Stretching zero-point energy of OF₂

Consider the 2 bonds of OF₂, leaving out all other motion: 1 and 2 are O–F (1.402 Å, a = 1.97 Å⁻¹). With Δrᵢ a bond's extension and aᵢ its Morse parameter, let xᵢ = aᵢΔrᵢ ∈ ℝ, pᵢ = −i∂/∂xᵢ and yᵢ = 1 − exp(−xᵢ). Wilson's kinetic matrix and B3LYP/def2-TZVPP force constants, rounded and without couplings under 0.4%, give symmetric matrices g and f. In cm⁻¹, H = p·gp + y·fy, with

p·gp = 7.53(p₁² + p₂²) − 2p₁p₂,
y·fy = 30400(y₁² + y₂²) + 14000y₁y₂.

Bound its lowest eigenvalue E. All claims are about this model, not about experiment.

Bounds, including any figure marked "at least" or "at most", are rounded outwards (lower ones down, upper ones up); within lower bounds, ε and d·η/2 are rounded up, and the bonds' energies down, while the full N is shrunk slightly. The percentages below come from the printed numbers.

Uncoupled, each bond would be a Morse oscillator with energy √(gᵢᵢfᵢᵢ) − gᵢᵢ/4, in all 2·476.565 = 953.130. Since |2gᵢⱼpᵢpⱼ| ≤ ε(gᵢᵢpᵢ² + gⱼⱼpⱼ²) for ε = |gᵢⱼ|/√(gᵢᵢgⱼⱼ), and likewise for f, paying for the cross terms leaves the shares (0.867, 0.867) of the gᵢᵢ and (0.769, 0.769) of the fᵢᵢ. So E ≥ 2·389.03 = 778.06, and with one quantum in bond 1 the next level is at least 1546.34.

Completing a square with any vector field F(x) gives p·gp ≥ div F − F·g⁻¹F. Take F = N(y − η) for a matrix N with diagonal d, so that div F = Σdᵢ(1 − yᵢ), and put η = f⁻¹d/2. What remains is a quadratic form, and

E ≥ tr N − d·η/2 whenever f − Nᵀg⁻¹N ⪰ 0.

For N = diag(446.7, 446.7) that matrix has the pivots 3420, 14.3, and E ≥ 893.4 − 2.67. The choice N = √(gf) makes the matrix vanish. Its trace is half the sum of the harmonic frequencies 893.5, 988.4, which before their rounding is at least 940.956. It has d = (470.48, 470.48) and η = (0.00629, 0.00629), whose unrounded values give d·η/2 ≤ 2.960. A rounded version that passes the test exactly is N = [470.47, 23.71; 23.71, 470.47], which gives 937.980.

From above, take the product of exp(−bᵢ(1 − mᵢ)xᵢ + bᵢyᵢ), with b = (63.54, 63.54) and means ⟨y⟩ = m = (0.0064, 0.0064). Its energy is 475.39 (kinetic) + 475.38 (variances) + 3.06 (m·fm). Ritz's method multiplies it by polynomials in y. Each distance below is to the best opposite bound, 938.0467 or 938.0495, relative to the anharmonic correction 2.960.

method | bound | distance | time
N diagonal | ≥ 890.73 | 1600% | 20 ms
N full (4 entries) | ≥ 937.996 | 1.8% | <1 ms
degree 0 (1 function) | ≤ 953.9 | 536% | 10 ms
degree 2 (6 functions) | ≤ 938.41 | 12% | 10 ms
degree 4 (15 functions) | ≤ 938.060 | 0.45% | 10 ms
degree 6 (28 functions) | ≤ 938.0495 | 0.095% | 10 ms

Temple's inequality, with the variance 1.683 at degree 6 and the next level's bound 1546.34, gives E ≥ 938.0467. That beats the full N. So 938.0467 ≤ E ≤ 938.0495 for OF₂, and the uncoupled value is too high by at least 15.

Relative to the diagonal, bonds 1 and 2 are coupled by −0.133 in g and 0.230 in f, and their y's have correlation −0.181 in the Ritz state. Ignoring it costs at most 48 from below (N diagonal) and at most 16 from above (a product).

Gaps and ratios use the printed bounds unless stated. Intermediate decimals and uncertified values are each rounded from full precision. The final lower bound is from Temple's inequality. The rounded N that is printed proves less.